When does a Dirac level dive? Critical couplings of the softened and screened field (2 + r)/(2(r + 4)(1 + r)) in two dimensions

In the continuum in two dimensions (ħ = c = 1, unit mass), the radial Dirac equations are G′ + κG/r = (1 + E − V)F and F′ − κF/r = (1 − E + V)G. Here V = −ζf, with f = (2 + r)/(2(r + 4)(1 + r)). For κ = −1/2, 1/2 and −3/2, bound the ζ at which the lowest level reaches the lower continuum, E = −1. Errors are relative to that ζ.

Bounds are rounded outwards (lower ones down, upper ones up). Errors come from the printed numbers.

At E = −1, eliminating F leaves the form ∫[(G′ + κG/r)²/(ζf) + (2 − ζf)G²] dr, which is positive until the level dives. Completing the square with any y(r) gives ζ ≥ inf L, where L = (2 + y′ − 2κy/r)/((1 + y²)f). Setting the form to zero for a trial G, with averages in G², gives ζ ≤ (1 + √(1 + PK))/P, with P = ⟨f⟩ and K = ⟨(G′/G + κ/r)²/f⟩. From a simple start, and with coefficients from convex optimization, each step adds the term that does best and can be rounded and proved in interval arithmetic, with near ties going to the shorter formula. A few of the others, picked by rank, are compared with it, using unrounded and uncertified optima. The tables give L at a few radii, the lower bound's error, and the time to round and prove it. Errors are measured from the middle of a validated node count's interval.

Take κ = −1/2.
1. With y = 0.4, L = (2 + 0.4/r)/(1.16f) ≥ 13, tightest at r ≈ 0.56.
2. Adding ln(1 + 2r) removes 98% of the error. That gain would be 98% as large with r/(2 + r) and 44% with r e^(−r). With y = 0.0004 + 0.435 ln(1 + 2r), y′ + y/r = 0.0004/r + 0.435(ln(1 + 2r)/r + 2/(1 + 2r)) and L ≥ 15.016, tightest at r ≈ 0.88.
3. Adding r/(1 + r²) removes 66% of the error. That gain would be 97% as large with r e^(−r) and 24% with ln(1 + 10r). With y = 0.0008 + 0.453 ln(1 + 2r) − 0.031r/(1 + r²), y′ + y/r = 0.0008/r + 0.453(ln(1 + 2r)/r + 2/(1 + 2r)) − 0.062/(1 + r²)² and L ≥ 15.049, tightest at r ≈ 0.25 and 1.3.
4. Adding r e^(−0.5r) removes 60% of the error. That gain would be 61% as large with r/(4 + r²) and 11% with ln(1 + 10r). The constant drops out. With y = 0.49 ln(1 + 2r) − 0.023r/(1 + r²) − 0.0691r e^(−0.5r), y′ + y/r = 0.49(ln(1 + 2r)/r + 2/(1 + 2r)) − 0.046/(1 + r²)² + 0.03455(r − 4)e^(−0.5r) and L ≥ 15.0591, tightest at r ≈ 0.52 and 1.5.
A node count gives 15.06581 < ζ < 15.06582.
step | L(0.08) | L(0.33) | L(0.76) | L(1.4) | L(3) | error | time
1 | 25.6 | 13.7 | 13.2 | 15.0 | 20.6 | 14% | 10 ms
2 | 15.029 | 15.052 | 15.019 | 15.068 | 15.696 | 0.33% | 70 ms
3 | 15.062 | 15.050 | 15.059 | 15.053 | 15.400 | 0.11% | 0.1 s
4 | 15.0963 | 15.0650 | 15.0615 | 15.0595 | 15.1530 | 0.045% | 0.2 s
G = √r e^(−r) has P ≈ 0.160290 and K = ⟨1²/f⟩ ≈ 6.60306, so ζ ≤ 15.19 (0.82%).

Take κ = 1/2.
1. With y = −0.4, L = (2 + 0.4/r)/(1.16f) ≥ 13, tightest at r ≈ 0.56.
2. Adding 1/√r removes 95% of the error. That gain would be 93% as large with r/(0.5 + r). With y = 1.17 − 1.38/√r, y′ − y/r = −1.17/r + 2.07/r^(3/2) and L ≥ 18.39, tightest at r ≈ 0.36 and 1.4.
3. Adding e^(−2r) removes 70% of the error. That gain would be 54% as large with r e^(−r). With y = 1.46 − 1.7585/√r + 0.65e^(−2r), y′ − y/r = −1.46/r + 2.63775/r^(3/2) − 0.65(1/r + 2)e^(−2r) and L ≥ 18.585, tightest at r ≈ 0.75 and 2.0.
A node count gives 18.6697 < ζ < 18.6698.
step | L(0.1) | L(0.48) | L(1) | L(1.8) | L(3) | error | time
1 | 22.2 | 13.1 | 13.8 | 16.4 | 20.6 | 30% | 10 ms
2 | 21.38 | 18.47 | 18.52 | 18.50 | 19.74 | 1.5% | 80 ms
3 | 20.15 | 18.610 | 18.601 | 18.591 | 18.840 | 0.45% | 0.2 s
G = r^(3/2) e^(−1.4r) has P ≈ 0.136695 and K = ⟨(2/r − 1.4)²/f⟩ ≈ 10.3700, so ζ ≤ 18.691 (0.11%).

Take κ = −3/2.
1. With y = 0.5, L = (2 + 1.5/r)/(1.25f) ≥ 18.5, tightest at r ≈ 1.2.
2. Adding e^(−0.5r) removes 96% of the error. That gain would be 99% as large with r e^(−0.2r). With y = 0.96 − 0.882e^(−0.5r), y′ + 3y/r = 2.88/r + 0.441(r − 6)e^(−0.5r)/r and L ≥ 19.97, tightest at r ≈ 0.65 and 1.9.
3. Adding r e^(−2r) removes 63% of the error. That gain would be 70% as large with √r. With y = 0.9935 − 0.991e^(−0.5r) + 0.223r e^(−2r), y′ + 3y/r = 2.9805/r + 0.4955(r − 6)e^(−0.5r)/r + 0.446(2 − r)e^(−2r) and L ≥ 20.008, tightest at r ≈ 0.73 and 1.9.
A node count gives 20.0304 < ζ < 20.0305.
step | L(0.3) | L(0.75) | L(1.3) | L(2.1) | L(3) | error | time
1 | 27.2 | 19.3 | 18.6 | 20.0 | 22.4 | 7.6% | 10 ms
2 | 20.503 | 19.978 | 20.002 | 19.979 | 20.253 | 0.30% | 80 ms
3 | 20.020 | 20.009 | 20.018 | 20.012 | 20.184 | 0.11% | 0.1 s
G = r^(3/2) e^(−1.3r) has P ≈ 0.132716 and K = ⟨1.3²/f⟩ ≈ 13.3458, so ζ ≤ 20.079 (0.24%). G = r² e^(−1.7r) has P ≈ 0.133848 and K = ⟨(0.5/r − 1.7)²/f⟩ ≈ 13.7303, so ζ ≤ 20.057 (0.13%).

The local and trial bounds alone prove that κ = −1/2 dives before κ = 1/2, and prove that κ = 1/2 dives before κ = −3/2.